Ground-state phase diagram of the Ising model on the breathing pyrochlore lattice

The infinite breathing pyrochlore lattice has sites (0,0,0), (2,2,0), (2,0,2), (0,2,2), repeated with periods (5,5,0), (5,0,5) and (0,5,5), with metric R² = x² + y² + z². Each site has a spin σ = ±1, and H = Σ J σᵢσⱼ, counting each pair once, with couplings labelled by symmetry class.

class | R² | example | pairs per site
1 | 8 | (0,0,0) to (2,2,0) | 3/2
2 | 18 | (−3,−3,0) to (0,0,0) | 3/2
4′ | 50 | (0,0,0) to (5,5,0) | 3

Bound the ground-state energy per site, E₀, for all real J₁, J₂ and J₄′.

With spatial averages C = ⟨σᵢσⱼ⟩, the energy per site is E = (3/2)J₁C₁ + (3/2)J₂C₂ + 3J₄′C₄′. An inequality that holds in every state of a small cluster can be averaged over all the cluster's symmetry images. That makes it a linear constraint on these moments in any configuration, periodic or not. Below, a, b, c, … are the values on a cluster's sites, in order, and brackets give the classes of their pairs.

On the straight row a (−3,−3,0), b (0,0,0), c (2,2,0) [bc in class 1; ab in 2; ac in 4′], ⟨(a−b+c)²⟩ = 3 − 2C₁ − 2C₂ + 2C₄′ ≥ 1, as the sum is odd, so L₁ = 1 − C₁ − C₂ + C₄′ ≥ 0.
On the sites of L₁, (a+b−c)² ≥ 1 gives L₂ = 1 − C₁ + C₂ − C₄′ ≥ 0.
On the equilateral triangle a (−3,0,−3), b (−3,−3,0), c (0,0,0) [all pairs in class 2], (a+b+c)² ≥ 1 gives L₃ = 1 + 3C₂ ≥ 0.
On the sites of L₁, (b+c−a)² ≥ 1 gives L₄ = 1 + C₁ − C₂ − C₄′ ≥ 0.
On (0,0,0), (2,2,0), (2,0,2) [all pairs in class 1], (a+b+c)² ≥ 1 gives L₅ = 1 + 3C₁ ≥ 0.
On a (0,0,0), b (0,2,2), c (5,2,−3), d (5,5,0) [ab in 1; cd in 2; bc, da in 4′], one of a = b, b ≠ c, c ≠ d, d ≠ a must fail. Their failure rates obey (1 − C₁)/2 + 2(1 + C₄′)/2 + (1 + C₂)/2 ≥ 1, or L₆ = 2 − C₁ + C₂ + 2C₄′ ≥ 0.
On a (5,2,−3), b (5,5,0), c (0,0,0), d (0,2,2) [cd in 1; ab in 2; bc, da in 4′], one of a = b, b ≠ c, c ≠ d, d ≠ a must fail. Their failure rates obey (1 − C₂)/2 + 2(1 + C₄′)/2 + (1 + C₁)/2 ≥ 1, or L₇ = 2 + C₁ − C₂ + 2C₄′ ≥ 0.
On a (0,−3,−3), b (−3,0,−3), c (−3,−3,0), d (0,0,0), e (2,2,0), f (2,0,2), add these lines, whose means follow the arrows:
  de + df − 4ef → −2C₁
  2(ab + ac + ad + bc + bd + cd) → 12C₂
  3(bf + ce) → 6C₄′
  ae + af − (be + cf) → 0, in a further class 3, with R² = 38
Over 2⁶ states the least sum is −8, so L₈ = 4 − C₁ + 6C₂ + 3C₄′ ≥ 0.
On a (−3,0,−3), b (−3,−3,0), c (0,0,0), d (2,2,0), e (2,0,2), f (0,2,2), add:
  2(cd + ce + cf + de + df + ef) → 12C₁
  ac + bc − 4ab → −2C₂
  3(ae + bd) → 6C₄′
  af + bf − (ad + be) → 0, in class 3
Over 2⁶ states the least sum is −8, so L₉ = 4 + 6C₁ − C₂ + 3C₄′ ≥ 0.
On a (5,−8,−3), b (2,−5,−3), c (0,−3,−3), d (−3,0,−3), e (5,−5,0), f (0,0,0), g (5,−3,2), k (2,0,2), l (5,0,5), add:
  bc + eg + fk → 3C₁
  ab + ae + be + cd + cf + df + gk + gl + kl → 9C₂
  ac + ag + bd + dk + el + fl → 6C₄′
Over 2⁹ states the least sum is −6, so L₁₀ = 2 + C₁ + 3C₂ + 2C₄′ ≥ 0.
On a (−5,0,−5), b (−3,0,−3), c (−5,2,−3), d (0,0,0), e (−5,5,0), f (2,0,2), g (0,2,2), k (−3,5,2), l (−5,7,2), add:
  ab + ac + bc + df + dg + ek + el + fg + kl → 9C₁
  bd + ce + gk → 3C₂
  ad + ae + bf + cl + fk + gl → 6C₄′
Over 2⁹ states the least sum is −6, so L₁₁ = 2 + 3C₁ + C₂ + 2C₄′ ≥ 0.
On a (0,−3,−3), b (−3,0,−3), c (−5,2,−3), d (−8,5,−3), e (−3,−3,0), f (0,0,0), g (−8,2,0), k (−5,5,0), l (0,2,2), m (−3,5,2), o (−3,2,5), p (0,5,5), add:
  2(bc + fl + km) → 6C₁
  4(ab + af + cd + dk + lp + mp) + 2(ae + be + bf + cg + ck + dg + ef + gk + lm + lo + mo + op) → 48C₂
  3(ac + al + bd + dm + fp + kp) → 18C₄′
  ag + ao + de + do + ep + gp − (ak + am + bp + cp + df + dl) → 0, in a further class 8, with R² = 98
Over 2¹² states the least sum is −24, so L₁₂ = 4 + C₁ + 8C₂ + 3C₄′ ≥ 0.
On a (−5,0,−5), b (−3,2,−5), c (−3,0,−3), d (−5,2,−3), e (0,0,0), f (2,2,0), g (−5,5,0), k (−3,7,0), l (2,0,2), m (0,2,2), o (−3,5,2), p (−5,7,2), add:
  4(ac + ad + el + gp + lm + op) + 2(ab + bc + bd + cd + ef + em + fl + fm + gk + go + ko + kp) → 48C₁
  2(ce + dg + mo) → 6C₂
  3(ae + ag + cl + dp + lo + mp) → 18C₄′
  af + ak + bl + bp + fp + kl − (am + ao + cp + dl + ep + gl) → 0, in a further class 7, with R² = 78
Over 2¹² states the least sum is −24, so L₁₃ = 4 + 8C₁ + C₂ + 3C₄′ ≥ 0.

These enclose a polytope with 10 vertices. As E is linear, its least value at a vertex bounds E₀ from below.

vertex | k with Lₖ = 0 | C₁ | C₂ | C₄′ | E
I | 1, 2, 4 | 1 | 1 | 1 | (3J₁ + 3J₂ + 6J₄′)/2
II | 2, 3, 4, 5 | −1/3 | −1/3 | 1 | (6J₄′ − J₁ − J₂)/2
III | 1, 2, 3, 6, 8 | 1 | −1/3 | −1/3 | (3J₁ − J₂ − 2J₄′)/2
IV | 1, 4, 5, 7, 9 | −1/3 | 1 | −1/3 | (3J₂ − J₁ − 2J₄′)/2
V | 3, 5, 10, 11, 12, 13 | −1/3 | −1/3 | −1/3 | (−J₁ − J₂ − 2J₄′)/2
VI | 3, 8, 12 | 1/3 | −1/3 | −5/9 | (3J₁ − 3J₂ − 10J₄′)/6
VII | 5, 9, 13 | −1/3 | 1/3 | −5/9 | (3J₂ − 3J₁ − 10J₄′)/6
VIII | 6, 8, 10, 12 | 1/4 | −1/4 | −3/4 | (3J₁ − 3J₂ − 18J₄′)/8
IX | 1, 6, 7, 10, 11 | 0 | 0 | −1 | −3J₄′
X | 7, 9, 11, 13 | −1/4 | 1/4 | −3/4 | (3J₂ − 3J₁ − 18J₄′)/8

Periodic structures realize these:
I: σ = +1 everywhere.
II: σ = −1 only where y ≡ 0 mod 5 (4-site cell).
III: σ = −1 only where y ≡ 0 mod 2 (8-site cell).
IV: σ = −1 only where y ≡ 0, 7 mod 10 (8-site cell).
V: σ = −1 only where 2x + y ≡ 0, 6, 7, 9 mod 10 (8-site cell).
VI: σ = −1 only at (7,0,−3), (5,2,−3), (−3,−3,0), (0,0,0), (10,0,0), (−8,2,0), (5,5,0), (2,0,2), (0,2,2), (−3,2,5), (0,−3,7), (−3,0,7), with periods (10,5,−5), (10,−5,5), (5,10,5) (24-site cell).
VII: σ = −1 only at (−3,0,−3), (5,2,−3), (−3,−3,0), (0,0,0), (−8,2,0), (5,5,0), (5,−3,2), (−8,0,2), (0,2,2), (−3,5,2), (5,0,5), (−3,2,5), with periods (10,5,−5), (10,−5,5), (5,10,5) (24-site cell).
VIII: σ = −1 only at (−3,−3,0), (0,0,0), (−8,2,0), (2,2,0), (2,0,2), (0,2,2), (7,5,2), (5,7,2), (0,−5,5), (2,−3,5), (−5,0,5), (−3,2,5), (0,−3,7), (−3,0,7), (5,2,7), (2,5,7), with periods (10,10,0), (10,0,10), (0,10,10) (32-site cell).
IX: σ = −1 only at (0,0,0), (2,2,0), (−5,5,0), (−3,7,0), (2,0,2), (0,2,2), (7,5,2), (5,7,2), (0,−5,5), (−5,0,5), (7,2,5), (2,7,5), (0,−3,7), (−3,0,7), (5,2,7), (2,5,7), with periods (10,10,0), (10,0,10), (0,10,10) (32-site cell).
X: σ = −1 only at (−3,0,−3), (2,5,−3), (−3,−3,0), (0,0,0), (−8,2,0), (−5,5,0), (−8,0,2), (0,2,2), (−3,5,2), (5,7,2), (2,−3,5), (−5,0,5), (−3,2,5), (2,7,5), (0,−3,7), (5,2,7), with periods (10,10,0), (10,0,10), (0,10,10) (32-site cell).

As all 10 are realized, the bound is always exact. A realized vertex is a ground state wherever no adjacent vertex (in brackets) is lower, for example:
IV: J₁ + 2J₄′ ≥ 0 (I), 2J₄′ ≥ J₂ (II), 3J₂ + 2J₄′ ≤ 0 (VII), J₁ ≥ 3J₂ + 4J₄′ (IX), J₁ ≥ 9J₂ + 10J₄′ (X).
V: J₄′ ≥ 0 (II), 3J₁ ≥ 2J₄′ (VI), 3J₂ ≥ 2J₄′ (VII), 7J₁ + J₂ ≥ 10J₄′ (VIII), J₁ + J₂ ≥ 4J₄′ (IX), J₁ + 7J₂ ≥ 10J₄′ (X).
VI: 3J₁ + 2J₄′ ≥ 0 (III), 2J₄′ ≥ 3J₁ (V), 3J₂ ≥ 3J₁ + 14J₄′ (VIII).
VII: 3J₂ + 2J₄′ ≥ 0 (IV), 2J₄′ ≥ 3J₂ (V), 3J₁ ≥ 3J₂ + 14J₄′ (X).
VIII: 9J₁ + 10J₄′ ≥ J₂ (III), 10J₄′ ≥ 7J₁ + J₂ (V), 3J₁ + 14J₄′ ≥ 3J₂ (VI), J₂ ≥ J₁ + 2J₄′ (IX).
IX: 3J₁ + 4J₄′ ≥ J₂ (III), 3J₂ + 4J₄′ ≥ J₁ (IV), 4J₄′ ≥ J₁ + J₂ (V), J₁ + 2J₄′ ≥ J₂ (VIII), J₂ + 2J₄′ ≥ J₁ (X).
X: 9J₂ + 10J₄′ ≥ J₁ (IV), 10J₄′ ≥ J₁ + 7J₂ (V), 3J₂ + 14J₄′ ≥ 3J₁ (VII), J₁ ≥ J₂ + 2J₄′ (IX).

The last table starts from the box in which each moment has its own range, and admits the Lₖ by cluster size. It counts the region's vertices and those that a structure realizes. The searches whose results were kept took 2 s.

inequalities | vertices | realized | relative volume
none | 8 | 1 | 5.60
up to 3 sites | 7 | 4 | 1.07
up to 4 sites | 6 | 5 | 1.04
up to 6 sites | 7 | 5 | 1.03
up to 9 sites | 10 | 8 | 1.001
up to 12 sites | 10 | 10 | 1.000